Is the CCSD density matrix that of any state? Methanethiol (CH₃SH) with C–H1 and C–H3 at 1.6 Å, (8e, 8o)

The model geometry is Cs, with these bond lengths in Å: C–S 1.81; C–H1, C–H3 1.09; C–H2 1.09; S–H4 1.35. Angles: H2–C–S 106°, H1–C–S 112°, H4–S–C 97°. Dihedrals: H1–C–S–H4 62°, H2–C–S–H4 180°. From there C–H1 and C–H3 are set to 1.6 Å, the pieces moving rigidly. H is the Coulomb Hamiltonian of 8 electrons in the 8 natural orbitals of a ¹A′ CASSCF/cc-pVDZ solution, with 9 inner orbitals (7 a′, 2 a″) kept full. This finite model is defined by its integrals in double precision, and its lower bounds say nothing about the continuum.

Orbitals (Cs labels; main atomic weights):
1 (a′): σ(S–H4); S 3p 58%, H4 1s 30%
2 (a′): σ(C–S); S 3p 46%, C 2p 28%
3 (a′): σ(C–H1, C–H3); H1/H3 1s 44%, C 2p 37%
4 (a″): σ(C–H1, C–H3); H1/H3 1s 53%, C 2p 46%
5 (a′): σ*(C–H1, C–H3); H1/H3 1s 55%, C 2p 24%
6 (a″): σ*(C–H1, C–H3); C 2p 51%, H1/H3 1s 46%
7 (a′): σ*(C–S); S 3p 41%, C 2p 39%
8 (a′): σ*(S–H4); H4 1s 51%, S 3p 37%

The determinant Φ with occupations |22220000⟩ lies at −437.5663 hartree. E is H's lowest singlet eigenvalue, in millihartree (mEh) from there, and −E will be called the correlation energy. Which positivity conditions do the CCSD moments break, and does that take the CCSD energy below E?

Energy bounds are rounded outwards (lower ones down, upper ones up), and the Hartree–Fock, MP2, CCSD and CCSD(T) energies towards E. The bounds' gaps, and the percentages that follow, come from the printed numbers.

⟨H⟩ is linear in the one- and two-electron density matrices (the moments), so its minimum under conditions that every state obeys is a lower bound, here certified in interval arithmetic. The minimizing moments are called the optimum. With annihilators a, occupations n = a†a and their total N, ⟨B†B⟩ ≥ 0 for any linear combination B of monomials aa (D), a†a† (Q) or a†a (G). For aaa (T1) or a†aa (T2), the three-electron terms cancel in ⟨B†B + BB†⟩ ≥ 0. The moments are spin-invariant, and obey the sum rules ⟨X(N − 8)⟩ = ⟨XS_z⟩ = 0 for X = 1 or a†a.

Full CI (924 ¹A′ functions) gives a state Ψ with the leading weights |22220000⟩ 0.899, |22111100⟩ 0.031, |22022000⟩ 0.014, |22200200⟩ 0.013, |22202000⟩ 0.0096, |20220020⟩ 0.0061. Ψ proves E ≤ −113.512 and is numerically exact, so a lower bound's gap to that is its own slack. MP2, CCSD (iterated from the CISD amplitudes) and CCSD(T) are floating-point values for the same H, on the restricted Hartree–Fock solution that Φ relaxes to. Its HOMO–LUMO gap is 0.65 hartree. In mEh from Φ, it lies at −0.264, MP2 at −77.594, CCSD at −112.528 and CCSD(T) at −113.148.

The CCSD moments are symmetrized matrix elements between its left (Λ) and right states. They obey the sum rules and give its energy, but since the two states differ, squares need not be positive. Like the optima, they are uncertified. In this selection, n with no arrow counts both spins, and S is an orbital's spin.
rounded mean of | Ψ | CCSD | DQG+T1+T2 | DQG
n₁ | 1.978 | 1.978 | 1.978 | 1.975
n₂ | 1.970 | 1.971 | 1.970 | 1.966
n₃ | 1.928 | 1.929 | 1.927 | 1.920
n₄ | 1.914 | 1.917 | 1.913 | 1.912
n₅ | 0.088 | 0.086 | 0.088 | 0.090
n₆ | 0.071 | 0.069 | 0.071 | 0.080
n₇ | 0.028 | 0.027 | 0.028 | 0.034
n₈ | 0.024 | 0.024 | 0.024 | 0.025
a†₅↑a†₅↓a₃↓a₃↑ | −0.119 | −0.119 | −0.120 | −0.130
a†₆↑a†₆↓a₄↓a₄↑ | −0.118 | −0.116 | −0.118 | −0.129
a†₅↑a†₅↓a₄↓a₄↑ | −0.097 | −0.095 | −0.096 | −0.092
S₃·S₄ | −0.024 | −0.024 | −0.024 | −0.024
S₅·S₆ | −0.024 | −0.024 | −0.024 | −0.024

An eigenvalue is the least value of a condition's mean square over B with coefficients of norm 1. For the CCSD moments:
condition | eigenvalue | its operator B
D | −0.00024 | 0.97 a₆↓a₆↑ − 0.12 a₅↓a₅↑ − 0.12 a₇↓a₇↑ + 0.11 a₄↓a₄↑ + …
Q | −0.00022 | 0.96 a†₃↑a†₃↓ − 0.13 a†₄↑a†₄↓ − 0.11 a†₂↑a†₂↓ + 0.11 a†₅↑a†₅↓ − 0.10 a†₁↑a†₃↓ + …
G | −0.00029 | 0.66 a†₃↑a₆↑ − 0.66 a†₃↓a₆↓ − 0.21 a†₄↑a₅↑ + 0.21 a†₄↓a₅↓ + …
T1 | above −10⁻⁵ | –
T2 | −0.00042 | 0.50 n₆↑a₄↑ + 0.43 n₆↓a₄↑ − 0.27 a†₅↑a₆↑a₃↑ − 0.21 a†₅↓a₆↓a₃↑ + 0.20 n₅↑a₄↑ + …

CCSD violates D, for example on orbitals 4 [σ(C–H1, C–H3)] and 5, 6 [σ*(C–H1, C–H3)]. Take B₁ = a₄↓a₄↑, B₂ = a₅↓a₅↑ and B₃ = a₆↓a₆↑.
rounded mean of | Ψ | CCSD
B₁†B₁ = n₄↑n₄↓ | 0.93907 | 0.94021
B₂†B₂ = n₅↑n₅↓ | 0.02588 | 0.02461
B₃†B₃ = n₆↑n₆↓ | 0.01768 | 0.01646
B₁†B₂ = a†₄↑a†₄↓a₅↓a₅↑ | −0.09667 | −0.09513
B₁†B₃ = a†₄↑a†₄↓a₆↓a₆↑ | −0.11752 | −0.11609
B₂†B₃ = a†₅↑a†₅↓a₆↓a₆↑ | 0.01719 | 0.01766
For B = B₁ − 4B₂ + 11B₃, the last column gives ⟨B†B⟩ = 0.94021 + 16×0.02461 + 121×0.01646 + 8×0.09513 − 22×0.11609 − 88×0.01766 = −0.02139, against 0.16763 in Ψ.

CCSD violates Q, for example on orbitals 3, 4 [σ(C–H1, C–H3)] and 5, 6 [σ*(C–H1, C–H3)]. Take B₁ = a†₅↑a†₆↓, B₂ = a†₅↓a†₆↑ and B₃ = a†₃↑a†₄↓.
rounded mean of | Ψ | CCSD
B₁†B₁ = (1−n₅↑)(1−n₆↓) = 1 − n₅↑ − n₆↓ + n₅↑n₆↓ | 0.938151 | 0.938887
B₂†B₂ = (1−n₅↓)(1−n₆↑) = 1 − n₅↓ − n₆↑ + n₅↓n₆↑ | 0.938151 | 0.938887
B₃†B₃ = (1−n₃↑)(1−n₄↓) = 1 − n₃↑ − n₄↓ + n₃↑n₄↓ | 0.017536 | 0.016282
B₁†B₂ = a₆↓a₅↑a†₅↓a†₆↑ = a†₅↓a†₆↑a₆↓a₅↑ | −0.015716 | −0.016134
B₁†B₃ = a₆↓a₅↑a†₃↑a†₄↓ = a†₃↑a†₄↓a₆↓a₅↑ | 0.094916 | 0.093699
B₂†B₃ = a₆↑a₅↓a†₃↑a†₄↓ = a†₃↑a†₄↓a₆↑a₅↓ | −0.082380 | −0.082428
For B = 6B₁ − 5B₂ − 60B₃, the last column gives ⟨B†B⟩ = 36×0.938887 + 25×0.938887 + 3600×0.016282 + 60×0.016134 − 720×0.093699 − 600×0.082428 = −0.064733, against 3.532251 in Ψ.

CCSD violates G, for example on orbitals 3, 4 [σ(C–H1, C–H3)] and 5, 6 [σ*(C–H1, C–H3)]. Take B₁ = a†₆↑a₃↓, B₂ = a†₅↑a₄↓ and B₃ = a†₃↑a₆↓.
rounded mean of | Ψ | CCSD
B₁†B₁ = n₃↓(1−n₆↑) = n₃↓ − n₃↓n₆↑ | 0.94118 | 0.94153
B₂†B₂ = n₄↓(1−n₅↑) = n₄↓ − n₄↓n₅↑ | 0.93347 | 0.93425
B₃†B₃ = (1−n₃↑)n₆↓ = n₆↓ − n₃↑n₆↓ | 0.01274 | 0.01153
B₁†B₂ = a†₃↓a₆↑a†₅↑a₄↓ = −a†₃↓a†₅↑a₆↑a₄↓ | −0.01371 | −0.01404
B₁†B₃ = a†₃↓a₆↑a†₃↑a₆↓ = −a†₃↑a†₃↓a₆↓a₆↑ | 0.04712 | 0.04827
B₂†B₃ = a†₄↓a₅↑a†₃↑a₆↓ = −a†₃↑a†₄↓a₆↓a₅↑ | −0.09492 | −0.09370
For B = B₁ − 2B₂ − 19B₃, the last column gives ⟨B†B⟩ = 0.94153 + 4×0.93425 + 361×0.01153 + 4×0.01404 − 38×0.04827 − 76×0.09370 = −0.05844, against 0.32456 in Ψ.

The lower bounds L are:
conditions | L | gap over −E | seconds
DQ | −698.130 | 515% | 0.2
DQG | −121.981 | 7.5% | 0.3
DQG+T1 | −115.844 | 2.1% | 0.7
DQG+T1+T2 | −113.836 | 0.29% | 4.9
Each comes with an identity ⟨H⟩ − L = a sum of squares, which holds for any moments that obey the sum rules. Split by condition, the certificates found give, in mEh:
certificate | moments | D | Q | G | T1 | T2 | rounding | ⟨H⟩ − L
DQ | Ψ | 301.016 | 283.601 | – | – | – | 0.001 | 584.618
DQ | CCSD | 302.682 | 282.920 | – | – | – | 0.000 | 585.602
DQG | Ψ | 1.088 | 0.885 | 6.494 | – | – | 0.002 | 8.469
DQG | CCSD | 1.062 | 0.813 | 7.578 | – | – | 0.000 | 9.453
DQG+T1 | Ψ | 0.098 | 0.044 | 1.295 | 0.893 | – | 0.002 | 2.332
DQG+T1 | CCSD | 0.037 | 0.012 | 2.282 | 0.985 | – | 0.000 | 3.316
DQG+T1+T2 | Ψ | 0.003 | 0.002 | 0.154 | 0.005 | 0.158 | 0.002 | 0.324
DQG+T1+T2 | CCSD | 0.015 | 0.004 | 0.551 | 0.007 | 0.731 | 0.000 | 1.308

CCSD is at least 0.984 mEh above E (about 0.87% of −E), although no state has its moments. CCSD(T) is at least 0.364 mEh above E (about 0.32% of −E). MP2 is at least 35.918 mEh above E (about 32% of −E).